Three charges, L = 1 with even parity: a lower bound from the local energy, built term by term

Particles 1, 2 and 3 move with masses 1, 2 and 2 and charges −1, −1 and 4, and their centre of mass is at rest. The distances of 1 and 2 from 3 are a and b, and from each other u. Throughout, ∇² stands for Σ∇ᵢ²/mᵢ and ∇f·∇g for Σ∇ᵢf·∇ᵢg/mᵢ, summed over the moving particles. E is the lowest level with orbital angular momentum 1 and even parity. In units with ħ = 1, in which the Coulomb energy of unit charges at unit distance is 1,
  H = −∇²/2 + V, with V = −4/a − 4/b + 1/u.
A large variational calculation gives E ≈ −2.90694 (computed), and the continuum for this symmetry starts at −2 (the symmetry rules out s orbitals). The task is to prove a lower bound without a basis set.

The configurations are |a − b| ≤ u ≤ a + b. The cosines of the triangle's angles at 1, 2 and 3 are c₁ = (a² + u² − b²)/(2au), c₂ = (b² + u² − a²)/(2bu) and c = (a² + b² − u²)/(2ab). The Cartesian coordinates x₁, y₁, x₂, y₂ are measured from 3. The lowest state with angular momentum 0 about the z axis is unique and has no nodes beyond those that its symmetry forces, so it is χ times a function of a, b and u, where χ = x₁y₂ − y₁x₂. As ∇²χ = 0, ∇²(χf) = χΔf, where Δf = ∇²f + 2∇χ·∇f/χ. Then
  |∇a|² = 3/2, |∇b|² = 1, |∇u|² = 3/2, ∇a·∇b = c/2, ∇a·∇u = c₁, ∇b·∇u = c₂/2, Δa = 6/a, Δb = 4/b, Δu = 6/u.

The local energy of φ = χ exp(−S) is
  W = Hφ/φ = V + ΔS/2 − |∇S|²/2.
For any state ψ of this form, integration by parts gives ⟨ψ|H − W|ψ⟩ = ∫|∇ψ − ψ∇φ/φ|²/2 ≥ 0, so E ≥ inf W (Barta's inequality). Here S must be finite inside the region. It may have cusps, but no kink across a surface, which would add a delta function to W. W is concave in the coefficients of S, so optimizing them is a convex problem with one constraint for each configuration, and only a few constraints are active. Adding a multiple of f to S changes W at the rate Δf/2 − ∇S·∇f. It can raise the best bound by at most its coefficient times the sum of these rates, weighted by the active constraints' Lagrange multipliers. Limits are for ε → 0⁺. Where W diverges, the constraint is that its leading coefficient is not negative, and the rates are those of that coefficient. The rates use the printed coefficients. Multipliers and optimized values are only computed. The multipliers add up to 1, apart from those where W diverges, and negligible ones are left out. “Proved” means that W ≥ the bound, with its denominators cleared, was verified rigorously for all configurations by Bernstein subdivision. Proved bounds are rounded down, and the gaps and their percentages come from the bounds and E as printed.

Start with S = αa + βb + γu, for which
  W = (3α − 4)/a + 2(β − 2)/b + (3γ + 1)/u − 3α²/4 − β²/2 − 3γ²/4 − αβc/2 − αγc₁ − βγc₂/2.
With γ = 0, β = 2 and α = 1.34, E ≥ −4.69 is proved, which leaves a gap of 1.8 to the computed E.
At the optimum, the active constraints are:
  (1) a = 1/ε + 2, b = 2, u = 1/ε (particle 1 far away, in line on the same side of 3): W → −3α²/4 − αβ/2 − αγ − β²/2 + βγ/2 − 3γ²/4 + β − 2, multiplier 0.5
  (2) a = 2, b = 1/ε + 2, u = 1/ε (particle 2 far away, in line on the same side of 3): W → −3α²/4 − αβ/2 + αγ − β²/2 − βγ/2 − 3γ²/4 + 3α/2 − 2, multiplier 0.5
  (3) a = 2 + ε, b = ε, u = 2 (particle 2 at 3, in line on the same side of 3): εW → 2β − 4, multiplier 1.1
  (4) a = ε, b = 2 + ε, u = 2 (particle 1 at 3, in line on the same side of 3): εW → 3α − 4, multiplier 0.75
Constraint (1) lies on a = 1/ε + ℓ, b = ℓ, u = 1/ε for some ℓ, where
  W → 2(β − 2)/ℓ − (0.5α + β − 0.5γ)²/2 − 5(α + γ)²/8.

Each new term comes from a scan of simple ones, with constants sized from the variational wave function. Every candidate in turn is added, with all the coefficients roughly optimized, and one is picked by how much of the gap it closes, with a penalty for a long Δf. The other candidates shown are sampled afterwards, favouring those that gain, but leaving out any that beat it or nearly tie. Pairs of the candidates shown are tried too, though some may be skipped. A pair is kept only if it looks clearly better than those tried that include the term picked and have no tiny coefficient. The search also tries dropping a term that it added earlier, or changing any constant in it. These tries are reported only when they are adopted.

Round 1. About 180 candidates are tried for a term δf, including these:
  f = ab/(a + b), Δf = (4a⁴ + 3a³b + 4ab³ − abu² + 6b⁴)/(ab(a + b)³).
  f = au/(a + u), Δf = (6a⁴ + 5a³u − 2ab²u + 5au³ + 6u⁴)/(au(a + u)³).
  f = ln(0.5 + (b − u)²), Δf = 8(b − u)/(b(0.5 + (b − u)²)) − 12(b − u)/(u(0.5 + (b − u)²)) + (5 − 2c₂)/(0.5 + (b − u)²) + 2(2c₂ − 5)(b − u)²/(0.5 + (b − u)²)².
  f = a²/(20 + a + b + u), Δf = 15/(20 + a + b + u) − 4a²/(b(20 + a + b + u)²) − 6a²/(u(20 + a + b + u)²) − 2a(6 + c + 2c₁)/(20 + a + b + u)² + 2a²(4 + c + 2c₁ + c₂)/(20 + a + b + u)³.
  f = ln(1 + (u − a)²), Δf = −12(u − a)/(a(1 + (u − a)²)) + 12(u − a)/(u(1 + (u − a)²)) + 2(3 − 2c₁)/(1 + (u − a)²) + 4(2c₁ − 3)(u − a)²/(1 + (u − a)²)².
  f = b²/(10 + a + u), Δf = 10/(10 + a + u) − 6b²/(a(10 + a + u)²) − 6b²/(u(10 + a + u)²) − 2b(c + c₂)/(10 + a + u)² + 2b²(3 + 2c₁)/(10 + a + u)³.
  f = bu/(a + b + u), Δf = −(a³ − a²b − a²u − 10ab² + 4abu − 7au² − 2b³ + 6b²u + 3bu² − u³)/(2abu(a + b + u)).
The rates are left out, because not all their weighted sums are reliable.
With all the coefficients optimized again:
  f | best δ | bound
  ab/(a + b) | 0.42 | −4.03
  au/(a + u) | 0.22 | −4.63
  ln(0.5 + (b − u)²) | no gain (meaning under about 1% of what is left to gain)
  a²/(20 + a + b + u) | −0.46 | −4.63
  ln(1 + (u − a)²) | no gain
  b²/(10 + a + u) | −0.14 | −4.63
  bu/(a + b + u) | no gain
Keep ab/(a + b), so that S = αa + βb + γu + δab/(a + b).
With δ = 0.4, γ = 0.7, β = 1.6 and α = 0.98, E ≥ −4.06 is proved, which leaves a gap of 1.2.
At the optimum, the active constraints are:
  (1) a = 1/ε² + 1/ε, b = 1/ε, u = 1/ε² (both far away, in line on the same side of 3): W → −3α²/4 − αβ/2 − αγ − αδ/2 − β²/2 + βγ/2 − βδ − 3γ²/4 + γδ/2 − δ²/2, multiplier 1
  (2) a = 0.524ε, b = ε, u = 1.524ε (both at 3, in line on opposite sides of 3): the coefficient of 1/ε in W, multiplier 0.56
  (3) a = 2 + ε, b = ε, u = 2 (particle 2 at 3, in line on the same side of 3): εW → 2β + 2δ − 4, multiplier 0.48

Round 2. About 180 candidates are tried for a term ηf, including these:
  f = (u − a)²/(2 + a + u)², Δf = −12(u − a)/(a(2 + a + u)²) + 12(u − a)/(u(2 + a + u)²) + 2(3 − 2c₁)/(2 + a + u)² − 12(u − a)²/(a(2 + a + u)³) − 12(u − a)²/(u(2 + a + u)³) + 6(3 + 2c₁)(u − a)²/(2 + a + u)⁴.
  f = 1/(10 + a + b), Δf = −6/(a(10 + a + b)²) − 4/(b(10 + a + b)²) + (5 + 2c)/(10 + a + b)³.
  f = ln(1 + a + b − u), Δf = 6/(a(1 + a + b − u)) + 4/(b(1 + a + b − u)) − 6/(u(1 + a + b − u)) − (4 + c − 2c₁ − c₂)/(1 + a + b − u)².
  f = (u − a)²/(2 + a + u), Δf = −12(u − a)/(a(2 + a + u)) + 12(u − a)/(u(2 + a + u)) + 2(3 − 2c₁)/(2 + a + u) − 6(u − a)²/(a(2 + a + u)²) − 6(u − a)²/(u(2 + a + u)²) + 2(3 + 2c₁)(u − a)²/(2 + a + u)³.
  f = (u − a)²/(5 + a + u)², Δf = −12(u − a)/(a(5 + a + u)²) + 12(u − a)/(u(5 + a + u)²) + 2(3 − 2c₁)/(5 + a + u)² − 12(u − a)²/(a(5 + a + u)³) − 12(u − a)²/(u(5 + a + u)³) + 6(3 + 2c₁)(u − a)²/(5 + a + u)⁴.
  f = (u − a)³/(0.5 + b)², Δf = −18(u − a)²/(a(0.5 + b)²) + 18(u − a)²/(u(0.5 + b)²) + 6(3 − 2c₁)(u − a)/(0.5 + b)² − 8(u − a)³/(b(0.5 + b)³) + 6(c − c₂)(u − a)²/(0.5 + b)³ + 6(u − a)³/(0.5 + b)⁴.
With all the coefficients optimized again:
  f | rates at (1), (2), (3) | weighted sum | best η | bound
  (u − a)²/(2 + a + u)² | 0, 0, 0 | 0 | no gain
  1/(10 + a + b) | 0, −0.077, −0.014 | −0.050 | −44 | −3.13
  ln(1 + a + b − u) | 0, 5.8, 2 | 4.2 | 0.49 | −3.27
  (u − a)²/(2 + a + u) | 0, 0, 0 | 0 | no gain
  (u − a)²/(5 + a + u)² | 0, 0, 0 | 0 | no gain
  (u − a)³/(0.5 + b)² | 2.1, 0, 0 | 2.1 | 0.015 | −4.01
Keep 1/(10 + a + b), so that S = αa + βb + γu + δab/(a + b) + η/(10 + a + b).
With η = −40, δ = 0.8, γ = 0.43, β = 1.3 and α = 0.58, E ≥ −3.14 is proved, which leaves a gap of 0.23.
At the optimum, the active constraints are:
  (1) a = 1.12, b = 1.11, u = 1.67 (97° apart as seen from 3): multiplier 0.61
  (2) a = 4.12, b = 0.79, u = 3.41 (23° apart as seen from 3): multiplier 0.35
  (3) a = 0.85, b = 4.91, u = 4.06 (in line on the same side of 3): multiplier 0.04

Round 3. About 180 candidates are tried for a term ζf, including these:
  f = a²/(2 + a + b + u), Δf = 15/(2 + a + b + u) − 4a²/(b(2 + a + b + u)²) − 6a²/(u(2 + a + b + u)²) − 2a(6 + c + 2c₁)/(2 + a + b + u)² + 2a²(4 + c + 2c₁ + c₂)/(2 + a + b + u)³.
  f = (a − b)²/(1 + u), Δf = 12(a − b)/(a(1 + u)) − 8(a − b)/(b(1 + u)) + (5 − 2c)/(1 + u) − 6(a − b)²/(u(1 + u)²) + 2(a − b)(c₂ − 2c₁)/(1 + u)² + 3(a − b)²/(1 + u)³.
  f = u²/(3 + a + b)², Δf = 15/(3 + a + b)² − 12u²/(a(3 + a + b)³) − 8u²/(b(3 + a + b)³) − 4u(2c₁ + c₂)/(3 + a + b)³ + 3u²(5 + 2c)/(3 + a + b)⁴.
  f = a²/(5 + a + b + u), Δf = 15/(5 + a + b + u) − 4a²/(b(5 + a + b + u)²) − 6a²/(u(5 + a + b + u)²) − 2a(6 + c + 2c₁)/(5 + a + b + u)² + 2a²(4 + c + 2c₁ + c₂)/(5 + a + b + u)³.
With all the coefficients optimized again:
  f | rates at (1), (2), (3) | weighted sum | best ζ | bound
  a²/(2 + a + b + u) | 0.471, −1.25, 0.295 | −0.14 | −0.18 | −3.119
  (a − b)²/(1 + u) | 0.99, −3.4, −5.5 | −0.81 | −0.12 | −3.072
  u²/(3 + a + b)² | −0.039, 0.15, 0.17 | 0.036 | 1.7 | −3.087
  a²/(5 + a + b + u) | 0.33, −0.99, 0.24 | −0.14 | −0.17 | −3.120
Keep (a − b)²/(1 + u), so that S = αa + βb + γu + δab/(a + b) + η/(10 + a + b) + ζ(a − b)²/(1 + u).
With ζ = −0.12, η = −27, δ = 0.3, γ = 0.33, β = 1.52 and α = 0.81, E ≥ −3.079 is proved, which leaves a gap of 0.17.
At the optimum, the active constraints are:
  (1) a = 2.21, b = 1, u = 2.15 (73° apart as seen from 3): multiplier 0.907
  (2) a = 0.99, b = 1.53, u = 1.72 (83° apart as seen from 3): multiplier 0.09
  (3) a = 0.12, b = 0.18, u = 0.3 (in line on opposite sides of 3): multiplier 0.003
  (4) a = 0.4ε, b = ε, u = 1.4ε (both at 3, in line on opposite sides of 3): εW → 7.5α + 2β + 15γ/7 + 1111δ/343 − 0.095η − 93/7, multiplier 0.034
  (5) a = ε, b = 1/ε + ε, u = 1/ε (particle 1 at 3, particle 2 far away, in line on the same side of 3): εW → 3α + 3δ − 6ζ − 4, multiplier 0.032

Round 4. About 170 candidates are tried for a term κf, including these:
  f = u²/(3 + a + b)².
  f = u²/(1 + a + b), Δf = 15/(1 + a + b) − 6u²/(a(1 + a + b)²) − 4u²/(b(1 + a + b)²) − 2u(2c₁ + c₂)/(1 + a + b)² + u²(5 + 2c)/(1 + a + b)³.
  f = ln(5 + a² + b² + u²), Δf = 2(100 + 15a² + 18b² + 15u²)/(5 + a² + b² + u²)².
  f = (a − b)²/(3 + a + b)³, Δf = 12(a − b)/(a(3 + a + b)³) − 8(a − b)/(b(3 + a + b)³) + (5 − 2c)/(3 + a + b)³ − 18(a − b)²/(a(3 + a + b)⁴) − 12(a − b)²/(b(3 + a + b)⁴) − 6(a − b)/(3 + a + b)⁴ + 6(5 + 2c)(a − b)²/(3 + a + b)⁵.
With all the coefficients optimized again:
  f | rates at (1), (2), (3), (4), (5) | weighted sum | best κ | bound
  u²/(3 + a + b)² | 0.044, 0.023, 0.33, 0, 0 | 0.043 | 1.4 | −3.037
  u²/(1 + a + b) | 0.36, 0.26, 2.3, 0, −3 | 0.26 | 0.21 | −3.049
  ln(5 + a² + b² + u²) | −0.15, 0.19, 3.4, 0, 0 | −0.11 | −0.074 | −3.068
  (a − b)²/(3 + a + b)³ | 0.0062, 0.0057, 0.049, 0, 0 | 0.0063 | 2.5 | −3.064
Keep u²/(3 + a + b)², so that S = αa + βb + γu + δab/(a + b) + η/(10 + a + b) + ζ(a − b)²/(1 + u) + κu²/(3 + a + b)².
With κ = 1.4, ζ = −0.17, η = −24, δ = 0.17, γ = 0.17, β = 1.59 and α = 0.926, E ≥ −3.039 is proved, which leaves a gap of 0.13.
At the optimum, the active constraints are:
  (1) a = 1.79, b = 0.94, u = 1.87 (80° apart as seen from 3): multiplier 0.93
  (2) a = 1/ε, b = 1/ε² + 1/ε, u = 1/ε² (both far away, in line on the same side of 3): multiplier 0.07
  (3) a = ε, b = 9 + ε, u = 9 (particle 1 at 3, in line on the same side of 3): εW → 3α + 3δ − 27ζ/5 − 3η/361 − 9κ/32 − 4, multiplier 0.092
  (4) a = 9 + ε, b = ε, u = 9 (particle 2 at 3, in line on the same side of 3): εW → 2β + 2δ − 18ζ/5 − 2η/361 − 3κ/16 − 4, multiplier 0.004
  (5) a = 0.16ε, b = ε, u = 1.16ε (both at 3, in line on opposite sides of 3): the coefficient of 1/ε in W, multiplier 0.0032

Round 5. About 170 candidates are tried for a term νf, including these:
  f = b²/(10 + a + u).
  f = (u − a)²/(10 + a + u)², Δf = −12(u − a)/(a(10 + a + u)²) + 12(u − a)/(u(10 + a + u)²) + 2(3 − 2c₁)/(10 + a + u)² − 12(u − a)²/(a(10 + a + u)³) − 12(u − a)²/(u(10 + a + u)³) + 6(3 + 2c₁)(u − a)²/(10 + a + u)⁴.
  f = ln(1 + (u − a)²).
  f = ln(5 + u), Δf = 6/(u(5 + u)) − 3/(2(5 + u)²).
  f = (u − a)²/(10 + a + u), Δf = −12(u − a)/(a(10 + a + u)) + 12(u − a)/(u(10 + a + u)) + 2(3 − 2c₁)/(10 + a + u) − 6(u − a)²/(a(10 + a + u)²) − 6(u − a)²/(u(10 + a + u)²) + 2(3 + 2c₁)(u − a)²/(10 + a + u)³.
  f = (a − b)²/(10 + a + b), Δf = 12(a − b)/(a(10 + a + b)) − 8(a − b)/(b(10 + a + b)) + (5 − 2c)/(10 + a + b) − 6(a − b)²/(a(10 + a + b)²) − 4(a − b)²/(b(10 + a + b)²) − 2(a − b)/(10 + a + b)² + (5 + 2c)(a − b)²/(10 + a + b)³.
With all the coefficients optimized again:
  f | rates at (1), (2), (3), (4), (5) | weighted sum | best ν | bound
  b²/(10 + a + u) | 0.091, −2.1, −0.67, 0, 0 | −0.12 | −0.017 | −3.035
  (u − a)²/(10 + a + u)² | 0.0069, 0, −0.22, 0, 0 | −0.014 | −0.76 | −3.028
  ln(1 + (u − a)²) | 1.3, 0, −0.66, 0, 0 | 1.1 | 0.020 | −3.017
  ln(5 + u) | −0.022, 0, 0, 0, 0.52 | −0.019 | −2.6 | −3.012
  (u − a)²/(10 + a + u) | 0.094, 7.6, −3.5, 0, 0 | 0.30 | 0.0054 | −3.035
  (a − b)²/(10 + a + b) | 0.14, 5.2, −3.5, −2.3, 0 | 0.16 | 0.034 | −3.034
Keep ln(5 + u), so that S = αa + βb + γu + δab/(a + b) + η/(10 + a + b) + ζ(a − b)²/(1 + u) + κu²/(3 + a + b)² + ν ln(5 + u).
With ν = −2.6, κ = 2, ζ = −0.1, η = −42, δ = 0.48, γ = 0.45, β = 1.44 and α = 0.754, E ≥ −3.016 is proved, which leaves a gap of 0.11.

In all, S = 0.754a + 1.44b + 0.45u + 0.48ab/(a + b) − 42/(10 + a + b) − 0.1(a − b)²/(1 + u) + 2u²/(3 + a + b)² − 2.6 ln(5 + u)
gives E ≥ −3.016. The gap is 6.1% of the first one, and 12% of the binding energy. Optimized, all the terms give −3.012, and leaving out one that was added earlier would give:
  without ab/(a + b): −3.101
  without 1/(10 + a + b): −3.52
  without (a − b)²/(1 + u): −3.033
  without u²/(3 + a + b)²: −3.062